An organic radical with 7 nuclei, in a field

An electron spin 1/2 has H = 40 Sᶻ + Σ A S·I (model values, MHz) with 1 × ¹⁴N (I = 1, A = 10) and 6 × ²H (I = 1, A = 5). Bound the lowest energy E at M = Sᶻ + Σ Iᶻ = −7/2, 1/2 and 7/2.

Bounds are rounded outwards (lower ones down, upper ones up), and the pieces' minima and the coefficients in Hψ/ψ are rounded down. Gains and percentages come from the printed bounds.

A star of bonds has no sign problem, so by Perron–Frobenius each group's total spin K is maximal in the lowest state, K = (1, 6). Give each a piece A S·K + βSᶻ − μm, with m = Sᶻ + Kᶻ. These sum to H − μM if Σβ = 40 + μ, and then E ≥ μM + the sum of their minima. Their lower Breit–Rabi levels are −A/4 − μm − ½√(A²(K+½)² + 2Aβm + β²), or AK/2 ± β/2 − μm in the stretched states m = ±(K+½). With μ = 0, β = (28, 12) gives E ≥ −20.452 − 22.816 = −43.268 at every M.

Barta's bound is E ≥ min Hψ/ψ for any ψ > 0, with the off-diagonal elements made negative. View a group as 2K qubits with n up, and take ψ = Π zⁿ. To the diagonal energy, flip-flops add −Σ|A|z(2K − n)/2 with the electron up, and −Σ|A|n/(2z) with it down.

M = −7/2. The basis state Sᶻ = −1/2, Kᶻ = (1, −4) gives E ≤ −(40 + 10×1 − 5×4)/2 = −15. With μ = −2.5 the minima are:
  A = 10, β = 8.5, at m = −1/2: −2.5 − 1.25 − ½√(15² − 85 + 8.5²) ≥ −11.035
  A = 5, β = 29, at m = −7/2: −1.25 − 8.75 − ½√(32.5² − 1015 + 29²) ≥ −24.852
So E ≥ −11.035 − 24.852 + 8.75 = −27.137. With z = (1.7, 0.79), Hψ/ψ is at least:
  electron up, Σn = 3: −40.7 + 13.5n₁ + 4.475n₂, least at (0, 3): −27.275
  electron down, Σn = 4: 0 − 7.942n₁ − 5.665n₂, least at (2, 2): −27.214
So E ≥ −27.275 by Barta. Diagonalizing 6 states certifies [−23.7627, −23.7626], with ⟨Kᶻ⟩ ≈ (0.10, −3.34).

M = 1/2. The basis state Sᶻ = −1/2, Kᶻ = (1, 0) gives E ≤ −(40 + 10×1)/2 = −25. With μ = −1.7 the minima are:
  A = 10, β = 8.3, at m = 1/2: −2.5 + 0.85 − ½√(15² + 83 + 8.3²) ≥ −11.357
  A = 5, β = 30, at m = −1/2: −1.25 − 0.85 − ½√(32.5² − 150 + 30²) ≥ −23.350
So E ≥ −11.357 − 23.350 − 0.85 = −35.557. With z = (2.24, 2.45), Hψ/ψ is at least:
  electron up, Σn = 7: −95.9 + 16.2n₁ + 8.625n₂, least at (0, 7): −35.525
  electron down, Σn = 8: 0 − 7.233n₁ − 3.521n₂, least at (2, 6): −35.592
So E ≥ −35.592 by Barta. Diagonalizing 6 states certifies [−32.3011, −32.3010], with ⟨Kᶻ⟩ ≈ (0.56, 0.30).

M = 7/2. The basis state Sᶻ = −1/2, Kᶻ = (1, 3) gives E ≤ −(40 + 10×1 + 5×3)/2 = −32.5. With μ = −1.3 the minima are:
  A = 10, β = 13, at m = 1/2: −2.5 + 0.65 − ½√(15² + 130 + 13²) ≥ −13.296
  A = 5, β = 25.7, at m = 5/2: −1.25 + 3.25 − ½√(32.5² + 642.5 + 25.7²) ≥ −22.287
So E ≥ −13.296 − 22.287 − 4.55 = −40.133. With z = (3.1, 6.6), Hψ/ψ is at least:
  electron up, Σn = 10: −229 + 20.5n₁ + 19n₂, least at (0, 10): −39
  electron down, Σn = 11: 0 − 6.613n₁ − 2.879n₂, least at (2, 9): −39.137
So E ≥ −39.137 by Barta. Diagonalizing 6 states certifies [−37.2825, −37.2824], with ⟨Kᶻ⟩ ≈ (0.80, 3.13).

Each bound's distance from the upper end of E's enclosure, relative to that end's gain below the basis state. The last two bounds optimize a log ψ that is quadratic in the n's:
M | gain | pieces | Barta | quadratic, lower | quadratic, upper
−7/2 | 8.7626 | 39% | 40% | −23.88 (1.3%) | −23.7612 (0.016%)
1/2 | 7.301 | 45% | 45% | −32.45 (2.0%) | −32.2995 (0.021%)
7/2 | 4.7824 | 60% | 39% | −37.383 (2.1%) | −37.2815 (0.019%)